A one-dimensional cluster ABCD with contact forces

The real line holds one particle A of mass 2, one particle B of mass 2, one particle C of mass 1 and one particle D of mass 3. H = Σpᵢ²/2mᵢ + Σgᵢⱼδ(xᵢ − xⱼ) over six pairs (ħ = 1), where g(AB) = −1, g(AC) = −2, g(AD) = −3, g(BC) = 1, g(BD) = −2 and g(CD) = −2. Is ABCD stable, and where is the bottom E of its spectrum?

Decimal bounds, including those on the margin of stability, are rounded outwards (lower ones down, upper ones up). Percentages come from the printed bounds.

A pair of reduced mass μ has the cusp exp(−κ|x|), with κ = −μg: κ(AB) = 1 × 1 = 1, κ(AC) = 2 × 2/3 = 4/3, κ(AD) = 3 × 6/5 = 18/5, κ(BC) = −1 × 2/3 = −2/3, κ(BD) = 2 × 6/5 = 12/5 and κ(CD) = 2 × 3/4 = 3/2. So AB is bound at −½ × 1 × 1 = −1/2, AC is bound at −½ × 4/3 × 2 = −4/3, AD is bound at −½ × 18/5 × 3 = −27/5, BD is bound at −½ × 12/5 × 2 = −12/5 and CD is bound at −½ × 3/2 × 2 = −3/2.

Hall–Post: the internal kinetic energy is the sum of the pairs' relative ones with weights (mᵢ + mⱼ)/8, and each weight divides that pair's energy. Dropping the BC repulsion leaves E ≥ −(1/2)/(1/2) − (4/3)/(3/8) − (27/5)/(5/8) − (12/5)/(5/8) − (3/2)/(1/2) = −4508/225 ≥ −20.0356.

Barta: E is at least the least Hψ/ψ of any positive ψ. The product ψ of the six cusps cancels every δ, and decays in each gap at the rate a = Σκ of the pairs spanning it. With vᵢ = −∂ᵢ ln ψ/mᵢ, the twelve orderings up to reflection have
ordering | a | v | Hψ/ψ = −Σ½mv² | probability, rounded to sum to 1
ABCD | 89/15, 20/3, 15/2 | −89/30, −11/30, −5/6, 5/2 | −4198/225 | 0.0232
ABDC | 89/15, 20/3, 13/6 | −89/30, −11/30, 3/2, 13/6 | −3298/225 | 0.0801
ACBD | 89/15, 163/30, 15/2 | −89/30, 1/2, −31/30, 5/2 | −4358/225 | 0.0284
ACDB | 89/15, 163/30, 41/15 | −89/30, 1/2, 9/10, 41/30 | −2702/225 | 0.0779
ADBC | 89/15, 187/30, 13/6 | −89/30, −1/10, 61/30, 13/6 | −3442/225 | 0.0857
ADCB | 89/15, 187/30, 41/15 | −89/30, −1/10, 7/2, 41/30 | −3782/225 | 0.0679
BACD | 41/15, 20/3, 15/2 | −41/30, −59/30, −5/6, 5/2 | −3478/225 | 0.0502
BADC | 41/15, 20/3, 13/6 | −41/30, −59/30, 3/2, 13/6 | −2578/225 | 0.1739
BCAD | 41/15, 187/30, 15/2 | −41/30, −7/2, −19/30, 5/2 | −3998/225 | 0.0537
BDAC | 41/15, 163/30, 13/6 | −41/30, −9/10, 49/30, 13/6 | −1822/225 | 0.2134
CABD | 13/6, 163/30, 15/2 | −13/6, −49/30, −31/30, 5/2 | −3478/225 | 0.0778
CBAD | 13/6, 187/30, 15/2 | −13/6, −61/30, −19/30, 5/2 | −3658/225 | 0.0678
The least value, in ACBD, proves E ≥ −4358/225 ≥ −19.3689. The probabilities go as 1/Πa, and averaging with their unrounded values gives E ≤ −13.3004.

The v need not be a gradient. Squaring ∂ᵢ + mᵢvᵢ proves E ≥ −max Σ½mv² whenever the separation speeds of two neighbours, before and after their exchange, add up to at least −2g: 2 for AB, 4 for AC, 6 for AD, −2 for BC, 4 for BD and 4 for CD. The optimum rounds to this, with v reversed and negated in mirror images.
ordering | v | Σ½mv²
ABCD | −2.56, −0.23, −0.81, 2.13 | 13.7399
ABDC | −2.7, −0.67, 1.42, 2.48 | 13.8387
ACBD | −2.5, 0.5, −0.92, 2.1 | 13.8364
ACDB | −3.02, −0.28, 0.88, 1.86 | 13.7808
ADBC | −2.88, 0.02, 1.93, 1.85 | 13.73115
ADCB | −2.84, 0.16, 3, 1.08 | 13.7704
BACD | −1.53, −1.86, −0.14, 2.31 | 13.81445
BADC | −1.78, −1.81, 1.4, 2.95 | 13.73575
BCAD | −1.04, −3.05, −0.77, 2.23 | 13.7851
BDAC | −2.04, −0.93, 1.86, 3.12 | 13.78575
CABD | −2.54, −1.54, −0.61, 2.28 | 13.7671
CBAD | −1.84, −1.83, −0.76, 2.34 | 13.8327
In BDAC, for instance, BD has 1.11 + 2.89 = 4 with DBAC, DA has 2.79 + 3.21 = 6 with BADC and AC has 1.26 + 2.74 = 4 with BDCA. Hence E ≥ −13.8387.

For an upper bound, let the rate in a gap depend freely on the two groups that it separates: a = 5.8 for A–BCD, 3.2 for B–ACD, 2.5 for C–ABD, 7.2 for D–ABC, 6.8 for AB–CD, 5.9 for AC–BD and 6 for AD–BC.
ordering | probability | v | Σ½mv² | contacts Σga
ABCD | 0.0295 | −2.9, −0.5, −0.4, 2.4 | 17.38 | −5.8 + 6.8 − 14.4 = −13.4
ABDC | 0.0851 | −2.9, −0.5, 43/30, 2.5 | 14.87 | −5.8 − 13.6 − 5 = −24.4
ACBD | 0.0341 | −2.9, −0.1, −0.65, 2.4 | 17.48 | −11.6 + 5.9 − 14.4 = −20.1
ACDB | 0.0766 | −2.9, −0.1, 0.9, 1.6 | 12.19 | −11.6 − 11.8 − 6.4 = −29.8
ADBC | 0.0964 | −2.9, −1/15, 1.75, 2.5 | 14.60 | −17.4 − 12 + 2.5 = −26.9
ADCB | 0.0753 | −2.9, −1/15, 2.8, 1.6 | 14.90 | −17.4 − 12 + 3.2 = −26.2
BACD | 0.0536 | −1.6, −1.8, −0.4, 2.4 | 14.52 | −3.2 − 13.6 − 14.4 = −31.2
BADC | 0.1542 | −1.6, −1.8, 43/30, 2.5 | 12.01 | −3.2 − 20.4 − 5 = −28.6
BCAD | 0.0607 | −1.6, −2.8, −0.6, 2.4 | 15.48 | 3.2 − 12 − 21.6 = −30.4
BDAC | 0.1778 | −1.6, −0.9, 1.7, 2.5 | 9.790 | −6.4 − 17.7 − 5 = −29.1
CABD | 0.0790 | −2.5, −1.7, −0.65, 2.4 | 15.08 | −5 − 5.9 − 14.4 = −25.3
CBAD | 0.0777 | −2.5, −1.75, −0.6, 2.4 | 15.19 | 2.5 − 6 − 21.6 = −25.1
The unrounded entries give E ≤ −13.5375, and sums of 3, 8 and 24 such functions give −13.5849, −13.6143 and −13.6252 (0.72 s).

Against E ≤ −13.6252, relative gaps are 47% for Hall–Post, 42% for Barta and 1.1% for the unrounded v, whose bound is −13.7810 (10 ms). Dropping the BC repulsion lowers that to −15.083. Uncertified, the optimum's multipliers (and the trial state) give probability 0.139 (0.161) to BDAC, 0.133 (0.145) to BADC and 0.103 (0.102) to ADBC, the trial state's three likeliest orderings, while ⟨δ⟩ is 2.23 (2.26) for AB, 2.06 (2.04) for AC, 4.10 (4.07) for AD, 1.07 (1.22) for BC, 2.85 (2.82) for BD and 2.13 (2.12) for CD.

The same bound on the fragments gives thresholds of at least −10.2925 for B + ACD, at least −10.0009 for C + ABD, −27/5 for AD + BC, −56/15 for AC + BD, at least −3.2991 for A + BCD, −2 for AB + CD and at least −1.5643 for D + ABC. So ABCD is stable, by at least 3.3327, or about 24% of |E|.